The critical coupling of a well with an algebraic tail in three dimensions

(a) A particle in three dimensions has H = p² − λv, with ħ = 1, v = y⁵ and y = 1/(1 + r²). Enclose the coupling λ₁ above which it has a negative level.
(b) Enclose the coupling λ₁ above which it has a negative level with angular momentum ℓ = 1. The rest is as in (a).

Bounds are rounded outwards (lower ones down, upper ones up), and β is rounded up. Gaps and percentages come from the rounded numbers as printed.

(a) The lowest state f is radial. Here ∇²f = f″ + 2f′/r, with weight r². Below, f, g, h and both sides of the rule for −∇² carry an unwritten factor √y, which gives the zero-energy decay. Let G invert f ↦ −∇²f; here −∇² takes yⁿ to (4n + 2)[(n + 3/2)yⁿ⁺² − nyⁿ⁺¹]. Then 1/λ₁ is the top eigenvalue of the positive Birman–Schwinger operator K = Gv. The trace of K is ∫rv dr = 1/8, so λ₁ ≥ 8.

For f > 0 and g = Kf, −∇²g = vf, so Barta's inequality and the Rayleigh quotient of g give inf f/g ≤ λ₁ ≤ ∫vfg/∫vg². Integrals use ∫yⁿ⁺¹/∫yⁿ = (2n − 1)/(2(n + 1)) with that factor squared and the weight, in units of ∫y².

With f = 1, vf = y⁵ and g = (1/315)h, where h = 16 + 8y + 6y² + 5y³.
  (16 + 8y + 6y² + 5y³)(f/g − 9) = 171 − 72y − 54y² − 45y³ = (1 − y)(171 + 99y + 45y²) ≥ 0
  ∫vfh = 7/2 + 21/16 + 99/128 + 2145/4096 = 25025/4096
  ∫vh² = 56 + 42 + 33 + 429/16 + 20735/2048 + 36465/8192 + 104975/65536 = 11402615/65536
So λ₁ ≥ 9 and λ₁ ≤ 315·(25025/4096)/(11402615/65536) < 11.062.

By the trace, K's other eigenvalues are at most 1/8 − 325789/3603600 ≤ 0.035 = β. This f has ∫vf² = 7/32, and Temple's inequality for K gives λ₁ ≥ (∫vfg − β∫vf²)/(∫vg² − β∫vfg) = (715/36864 − 0.035·(7/32))/(325789/185794560 − 0.035·(715/36864)) > 10.923.

So 10.923 ≤ λ₁ ≤ 11.062, a gap of 1.3% of λ₁ itself. Numerically (uncertified) λ₁ ≈ 11.0254. On the same scale the lower bounds 8.000, 9.000 and 10.923 miss it by 27%, 18% and 0.93%, and the upper by 0.33%.

(b) Writing ψ = rYf(r), with Y a spherical harmonic, makes f a radial function in 5 dimensions, with ∇²f = f″ + 4f′/r and weight r⁴. Below, f, g, h and both sides of the rule for −∇² carry an unwritten factor y^(3/2), which gives the zero-energy decay. Let G invert f ↦ −∇²f; here −∇² takes yⁿ to (4n + 6)[(n + 5/2)yⁿ⁺² − nyⁿ⁺¹]. The trace of K is ∫rv dr/3 = 1/24, so λ₁ ≥ 24.

Integrals use ∫yⁿ⁺¹/∫yⁿ = (2n + 1)/(2(n + 3)) with that factor squared and the weight, in units of ∫y².

With f = 1, vf = y⁵ and g = (1/3465)h, where h = 16 + 24y + 30y² + 35y³.
  (16 + 24y + 30y² + 35y³)(f/g − 33) = 2937 − 792y − 990y² − 1155y³ = (1 − y)(2937 + 2145y + 1155y²) ≥ 0
  ∫vfh = 3 + 99/32 + 715/256 + 5005/2048 = 23205/2048
  ∫vh² = 48 + 99 + 143 + 715/4 + 142545/1024 + 734825/8192 + 2769725/65536 = 48491205/65536
So λ₁ ≥ 33 and λ₁ ≤ 3465·(23205/2048)/(48491205/65536) < 53.1.

So 33.0 ≤ λ₁ ≤ 53.1, a gap of 39% of λ₁ itself. Numerically (uncertified) λ₁ ≈ 51.21. On the same scale the lower bounds 24.0 and 33.0 miss it by 53% and 36%, and the upper by 3.7%.